Periodic minorants for the fluxonium potential 2φ² + 4 cos φ

A Josephson junction shunted by an inductor, at half a flux quantum, has H = 4n² + V in units of its charging energy, with V = 2φ² + 4 cos φ. Here n = −i d/dφ, and φ runs over the whole line. Bound the two lowest levels, E₀ and E₁.

Bounds, including those on π² and E₁ − E₀, are rounded outwards (lower ones down, upper ones up). Gaps come from the printed numbers.

Replacing the cosine by −4 leaves an oscillator of frequency √32, so E₀ ≥ −1.18 and E₁ ≥ 4.48. To do better, take a whole number M, put z = cos(φ/M), and keep the first J of the positive terms in φ² = M²[2(1 − z) + (1/3)(1 − z)² + (4/45)(1 − z)³ + …], for |φ| ≤ πM. Neumann cuts at ±πM only lower the levels, so in each parity the lesser of the inner level and the least V outside is a lower bound. With M = 2, V > 74.4 outside, as π² > 9.8, and J = 1 gives V ≥ 8z² − 16z + 12 inside. The inner problem's lowest even and odd states ψ have the sign of a factor G, so μₜ = ∫zᵗGψ dφ are moments of a positive measure (Handy and Bessis). Write (H − E)Gh(z) = GR, with primes for d/dz. Then ∫GRψ dφ = 0 is their recursion.
For E₀, with G = 1 and μ₀ = 1:
  R = (z² − 1)h″ + zh′ + (8z² − 16z + 12 − E)h
  8μₜ₊₂ − 16μₜ₊₁ + [(t² + 12) − E]μₜ − t(t − 1)μₜ₋₂ = 0
  μ₂ = −1.5 + 0.125E + 2μ₁
  μ₃ = −3 + 0.25E + 2.375μ₁ + 0.125Eμ₁
  μ₄ = (−176 + 4E + E² + 48μ₁ + 32Eμ₁)/64
At E = 5,
  h = z² + z + 0.5
  h′ = 2z + 1
  h″ = 2
  R = 8z⁴ − 8z³ − z² + 1.5
R is positive for −1 < z < 1, with minimum 0.033 at z ≈ 0.826. As h > 0 too, the local energy E + R/h exceeds E, and E₀ > 5 (Barta).
For E₁, with G = sin(φ/4) and μ₀ = 1:
  R = (z² − 1)h″ + (2z + 1)h′ + (8z² − 16z + 12.25 − E)h
  8μₜ₊₂ − 16μₜ₊₁ + [0.25(4t² + 4t + 49) − E]μₜ + tμₜ₋₁ − t(t − 1)μₜ₋₂ = 0
  μ₂ = (−49 + 4E + 64μ₁)/32
  μ₃ = (−102 + 8E + 71μ₁ + 4Eμ₁)/32
  μ₄ = (−2695 + 24E + 16E² − 384μ₁ + 512Eμ₁)/1024
At E = 8.2,
  h = −z⁴ + 6z³ + 18z² + 16z + 5.4
  h′ = −4z³ + 18z² + 36z + 16
  h″ = −12z² + 36z + 36
  R = −8z⁶ + 64z⁵ + 23.95z⁴ − 67.7z³ − 1.9z² + 10.4z + 1.87
R is positive for −1 < z < 1, with minimum 0.23 at z ≈ −0.233. Also h > 0, so E₁ > 8.2.

The table has the best bounds found for other M and J too, each with an exactly checked h. Diagonalization guides the choice of M, E and the highest moment, and the times leave out the lower orders run first. The gap is from E₀'s lower bound to its best upper bound, which is given below, relative to E₁ − E₀ ≈ 3.55.

M | J | highest moment in either parity | E₀ ≥ | E₁ ≥ | gap | seconds
2 | 1 | 8 | 5.24 | 8.36 | 0.045 | 0.1
2 | 2 | 12 | 5.377 | 8.851 | 0.0061 | 0.2
3 | 1 | 12 | 5.332 | 8.69 | 0.019 | 0.2
3 | 3 | 16 | 5.39815 | 8.9446 | 1.3×10⁻⁴ | 0.3
4 | 4 | 24 | 5.3985962 | 8.947012 | 2.0×10⁻⁶ | 0.5
5 | 8 | 32 | 5.39860346899 | 8.9470556008 | 1.2×10⁻¹⁰ | 2

For M = 3 and J = 3 the potential is 14.4z³ + 10.8z² − 64.8z + 43.6. Moments up to z⁴, z⁸, z¹² and z¹⁶ give E₀ ≥ 4.2, 5.373, 5.39770 and 5.39815.

From above, a Gaussian of variance v, and φ times it, have the energies
  1/v + 2v + 4 exp(−0.5v)
  3/v + 6v + 4(1 − v) exp(−0.5v)

oscillator states of each parity | v | E₀ ≤ | E₁ ≤
1 | 1 | 5.427 | 9.001
4 | 0.7 | 5.3986093 | 8.947103
12 | 0.7 | 5.39860346943 | 8.9470556033
45 | 0.3 | 5.39860346976 | 8.9470556037

So the best bounds put the transition energy E₁ − E₀ in [3.54845213137, 3.54845213431].